Testing whether energies add for a sextic single well

A particle on the line has H = −d²/dx² + V with V = 2x⁶ − x/2 (ħ²/2m = 1). E₀ is its lowest energy. Let e₁ and e₂ be the corresponding energies with V replaced by V₁ = x⁶ − x/2 and by V₂ = x⁶. Prove or refute the claim E₀ ≥ e₁ + e₂.

Bounds are rounded outwards (lower ones down, upper ones up). Percentages and bounds on e₁ + e₂ come from the rounded numbers as printed.

Adding the two Hamiltonians counts the kinetic energy twice, so the claim is not automatic. For real W(x), integrating ‖ψ′ + Wψ‖² by parts gives H = A†A + U, with A = d/dx + W and U = V + W′ − W². As A†A ≥ 0, H ≥ inf U, and a number lies under U if the difference can be written with no negative term.

For V₁. With W = bx³ + ax, U = (1 − b²)x⁶ − 2abx⁴ + (3b − a²)x² − x/2 + a, and inf U is largest near a = 0.930 and b = 0.688. For W = 2x³/3 + 11x/12,
  W′ = 2x² + 11/12 and W² = 4x⁶/9 + 11x⁴/9 + 121x²/144
  U = 5x⁶/9 − 11x⁴/9 + 167x²/144 − x/2 + 11/12
  U − 5/6 = 5x⁶/9 − 11x⁴/9 + 167x²/144 − x/2 + 1/12 = (x − 1)²[(5/9)(x² + x − 1/6)² + (2/27)(x − 1/4)² + 1/1296] + (1/4)(x − 17/36)² + 35/5184 ≥ 0
so e₁ ≥ 5/6 > 0.83.

For V₂. With W = bx³ + ax, U = (1 − b²)x⁶ − 2abx⁴ + (3b − a²)x² + a, and inf U is largest near a = 1.07 and b = 0.577. For W = 7x³/12 + 13x/12,
  W′ = 7x²/4 + 13/12 and W² = 49x⁶/144 + 91x⁴/72 + 169x²/144
  U = 95x⁶/144 − 91x⁴/72 + 83x²/144 + 13/12
  U − 25/24 = 95x⁶/144 − 91x⁴/72 + 83x²/144 + 1/24 = (x² − 1)²(95x²/144 + 1/24) + x⁴/72 ≥ 0
so e₂ ≥ 25/24 > 1.04.

For V. Take ψ = φ = e^(−x²), so that ψ′/φ = −2x. Averaging over the normalized φ², x is Gaussian with mean 0 and variance 1/4, so ⟨x⟩ = 0, ⟨x²⟩ = 1/4 and ⟨x⁶⟩ = 15/64. Then
  kinetic = ⟨4x²⟩ = 1
  potential = ⟨2x⁶ − x/2⟩ = 15/32
and E₀ ≤ 1 + 15/32 = 47/32 < 1.47.

So E₀ ≤ 1.47 < 1.87 ≤ e₁ + e₂, and the claim is false. Numerically (uncertified) e₁ ≈ 1.121, e₂ ≈ 1.145 and E₀ ≈ 1.344, so the sum is off by 59% of the zero-point energy (1.56).